Magnetization steps of spins 1 on a 10-site fragment of the face-centred cubic lattice

All 10 sites have spin s = 1. H = Σ J Sᵢ·Sⱼ over 16 bonds:
J = 1 on 1–2, 1–3, 1–4, 1–5, 2–4, 2–6, 3–5, 3–7, 4–8, 5–9, 6–8, 6–10, 7–9, 7–10, 8–10, 9–10
Bound the lowest energy E(S) of each total spin. With M the total Sᶻ, which M are provably the ground state's in H − hM?

Bounds on E(S) are rounded outwards (lower ones down, upper ones up), and the largest ε is rounded up. Gaps, steps and percentages come from the printed numbers.

The polarized state has E(10) = 16×1 = 16. A magnon Σ uᵢS⁻ᵢ lowers this by ε if εuᵢ = Σⱼ J sⱼ(uᵢ − uⱼ). Here Σⱼ J sⱼ is 4 on {1,10} and 3 on {2…9}, which leads to ε(ε − 1)(ε − 3)³(ε − 5)³(ε² − 7ε + 8) = 0. The largest ε is the top root of ε² − 7ε + 8, just under 5.5616. With each spin split into 2s spins 1/2, magnons are bosons whose hard cores and SᶻSᶻ repulsion (J > 0) only raise the energy, so E(10 − k) ≥ 16 − 5.5616k, and ε is the saturation field.

For S = 6, split H − 4M into solvable pieces, whose minima add up to a lower bound. S(A) sums the spins on the sites A, and a ⊗ b → c gives the sizes of two spins and of their sum. M′ is a piece's own M:
  S₂·S₆ − 2M′ is least at 1 ⊗ 1 → 1: −1 − 2×1 = −3; likewise S₃·S₇, S₄·S₈ and S₅·S₉
  0.5 S(1,2,4)² − 2M′ is least at spin 1: 0.5×2 − 2×1 = −1; likewise S(1,3,5)², S(6,8,10)² and S(7,9,10)²
The pieces' fields total 2×2 = 4 on every site. Subtract the squares' s(s+1) terms, 12. The sum is −4×3 − 4×1 − 12 = −28, so at M = S, E(S) ≥ −28 + 4S.

A moment bound minimizes ⟨H⟩ requiring only ⟨O†O⟩ ≥ 0 for spin polynomials O of a given degree (at degree 3, scalars and vectors on connected sites), and that S² acts as S(S+1) in the moments used. From degree 2 it also uses two facts about a sector's lowest state: ⟨[H, Sᵢ·Sⱼ×Sₖ]⟩ = 0, and ⟨[O, [H, O]]⟩ ≥ 0 for O = Σ c Sᵢ·Sⱼ. At S = 6 the sizes are 8 (<0.1 s), 114 (0.1 s) and 487 (0.4 s) moments. Certified bounds on E(S), with the pieces retuned for each S:
S | multiplets | magnons ≥ | pieces ≥ | degree 1 ≥ | degree 2 ≥ | degree 3 ≥ | trial ≤
9 | 9 | 10.438 | 10.200 | 2.499 | 10.186 | 10.438 | 10.439
8 | 45 | 4.876 | 4.400 | −2.001 | 4.988 | 5.239 | 5.259
7 | 155 | −0.685 | 0.000 | −6.001 | 0.416 | 0.722 | 0.831
6 | 405 | −6.247 | −4.000 | −9.501 | −3.519 | −3.189 | −3.050
5 | 837 | −11.808 | −8.000 | −12.501 | −6.853 | −6.490 | −5.974
4 | 1398 | −17.370 | −12.000 | −15.001 | −9.629 | −9.263 | −8.637
3 | 1890 | −22.932 | −14.000 | −17.001 | −11.864 | −11.512 | −10.876
2 | 2025 | −28.493 | −16.000 | −18.501 | −13.549 | −13.209 | −12.781
1 | 1585 | −34.055 | −18.000 | −19.501 | −14.655 | −14.296 | −14.033
0 | 603 | −39.616 | −20.000 | −20.001 | −15.178 | −14.763 | −14.698

Relative to the spectrum's width, about 16 + 14.698 = 30.698, the worst gaps to the trial energies are 81% for magnons (at S = 0), 17% for pieces (at S = 0), 26% for degree 1 (at S = 9), 3.2% for degree 2 (at S = 4) and 2.1% for degree 3 (at S = 3).

M = S is lowest wherever its trial energy − hS is below the lower bound − hS′ of every other spin S′. That proves these steps below saturation:
  M = 0 between h = 0 and −14.296 + 14.698 = 0.402
  M = 1 between h = −14.033 + 14.763 = 0.73 and −13.209 + 14.033 = 0.824
  M = 6 between h = −3.05 + 6.49 = 3.44 and 0.722 + 3.05 = 3.772
  M = 7 between h = 0.831 + 3.189 = 4.02 and 5.239 − 0.831 = 4.408
  M = 8 between h = 5.259 − 0.722 = 4.537 and 10.438 − 5.259 = 5.179
  M = 9 between h = 10.439 − 5.239 = 5.2 and 16 − 10.439 = 5.561
The widest of these, at 4/5 of the full M, spans 12% of the saturation field. The table leaves M = 2, 3, 4 and 5 undecided.